Rydberg blockade on a 9-site fragment of the body-centred cubic lattice, at detuning Δ = −1

Among 9 atoms, the blockaded pairs are 1–4, 1–5, 2–6, 2–7, 3–6, 3–7, 4–7, 5–7, 6–8, 6–9, 7–8, 7–9. No such pair may be doubly excited. In units of half the Rabi frequency, H = −Σ σˣᵢ − Δk on the allowed configurations, where k counts excited atoms and Δ = −1. Bound the lowest energy E₀.

Bounds, including those on Hψ/ψ, ⟨k⟩ and the cliques' levels, are rounded outwards (lower ones down, upper ones up). Widths come from the printed bounds.

Keeping the blockade only inside the cliques {1,4}, {2}, {3,6}, {5}, {7,9}, {8} enlarges the space, which can only lower the energy. Each clique is then a superatom whose drive grows as √size, with lowest level −(−1 + √(1 + 4×2))/2 = −1 and −(−1 + √(1 + 4×1))/2 > −0.619, so E₀ ≥ −3×1 − 3×0.619 = −4.857.

Off-diagonal elements are ≤ 0, so E₀ ≥ min Hψ/ψ for any ψ > 0 (Barta). The N(k) configurations with k excitations leave at most F(k) atoms free to be excited. Take ψ = 0.55ᵏ. Then Hψ/ψ (last column) is lowest for an excited set that leaves the most free:
k | N | such a set | its free atoms | F | −k/0.55 + k − 0.55F ≥
0 | 1 | {} | {1…9} | 9 | −4.95
1 | 9 | {1} | {2,3,6,7,8,9} | 6 | −4.12
2 | 24 | {2,3} | {1,4,5,8,9} | 5 | −4.39
3 | 28 | {2,3,8} | {1,4,5,9} | 4 | −4.66
4 | 19 | {2,3,8,9} | {1,4,5} | 3 | −4.93
5 | 7 | {2,3,4,5,8} | {9} | 1 | −4.65
6 | 1 | {2,3,4,5,8,9} | {} | 0 | −4.91
So this ψ gives E₀ ≥ −4.95. From above, ψ = 0.5ᵏ weights the rows by N×0.25ᵏ ≈ 1, 2.25, 1.50, 0.438, 0.0742, 0.00684, 0.000244. The unrounded weights give ⟨k⟩ ≥ 1.308, so E₀ ≤ −(−1 + 2/0.5)⟨k⟩ ≤ −3.92.

Now let ψ be any function of k. Barta gives E₀ ≥ −4.46 if every ratio r(k) = ψ(k+1)/ψ(k) has F(k)r(k) ≤ 4.46 + k − k/r(k−1). Rounding each down:
  r(0) = 4.46/9 → 0.495
  r(1) = (4.46 + 1 − 1/0.495)/6 → 0.573
  r(2) = (4.46 + 2 − 2/0.573)/5 → 0.593
  r(3) = (4.46 + 3 − 3/0.593)/4 → 0.6
  r(4) = (4.46 + 4 − 4/0.6)/3 → 0.597
  r(5) = (4.46 + 5 − 5/0.597)/1 → 1.084
and finally 4.46 + 6 − 6/1.084 ≈ 4.9 ≥ 0. This is a tridiagonal eigenproblem with squared off-diagonals (k+1)F(k) = 9, 12, 15, 16, 15, 6. Rayleigh's upper bound replaces F(k) by its mean (k+1)N(k+1)/N(k), giving 9, 2²×24/9 ≈ 10.7, 3²×28/24 ≈ 10.5, 4²×19/28 ≈ 10.9, 5²×7/19 ≈ 9.21, 6²×1/7 ≈ 5.14.

Or each excited atom brings its own factor:
atoms | neighbours | factor | true occupation ≈
1 | 1: {4,5} | 0.4 | 0.10
2, 3, 8, 9 | 2: {6,7} | 0.57 | 0.23
4, 5 | 4: {1,7} | 0.57 | 0.19
6 | 6: {2,3,8,9} | 0.4 | 0.03
7 | 7: {2,3,4,5,8,9} | 0.4 | 0.02
Of the 89 configurations, none is worse than the first of these three:
  none excited, all free: −3×0.4 − 6×0.57 ≥ −4.620
  {1} excited, {2,3,6,7,8,9} free: 1 − 1/0.4 − 4×0.57 − 2×0.4 ≥ −4.580
  {2,3,8,9} excited, {1,4,5} free: 4 − 4/0.57 − 0.4 − 2×0.57 ≥ −4.558
So E₀ ≥ −4.620, against −4.95 with one factor.

Barta's and Rayleigh's bounds, each optimized separately, with parameters counted after symmetry and widths relative to the 4.0771 that driving provably gains:
  ψ(k), from the two tridiagonal eigenvalues (6 parameters): [−4.4507, −3.9497], 12%
  a factor per excited atom (5 parameters): [−4.5868, −4.0707], 13%
  × a function of k (10 parameters): [−4.2784, −4.0739], 5.0%
  × a factor per free atom (15 parameters): [−4.0965, −4.0770], 0.48%
  × second-neighbour pair factors (17 parameters): [−4.0826, −4.0770], 0.14%
  eigenvector (all 89 configurations): [−4.0772, −4.0771]

Eigenvectors also give E₀ ≥ −3.741 at Δ = −1.25 and −4.4742 at −0.75. By concavity in Δ, the ground state's ⟨k⟩ lies between 4(4.0771 − 3.741) = 1.3444 and 4(4.4742 − 4.0771) = 1.5884.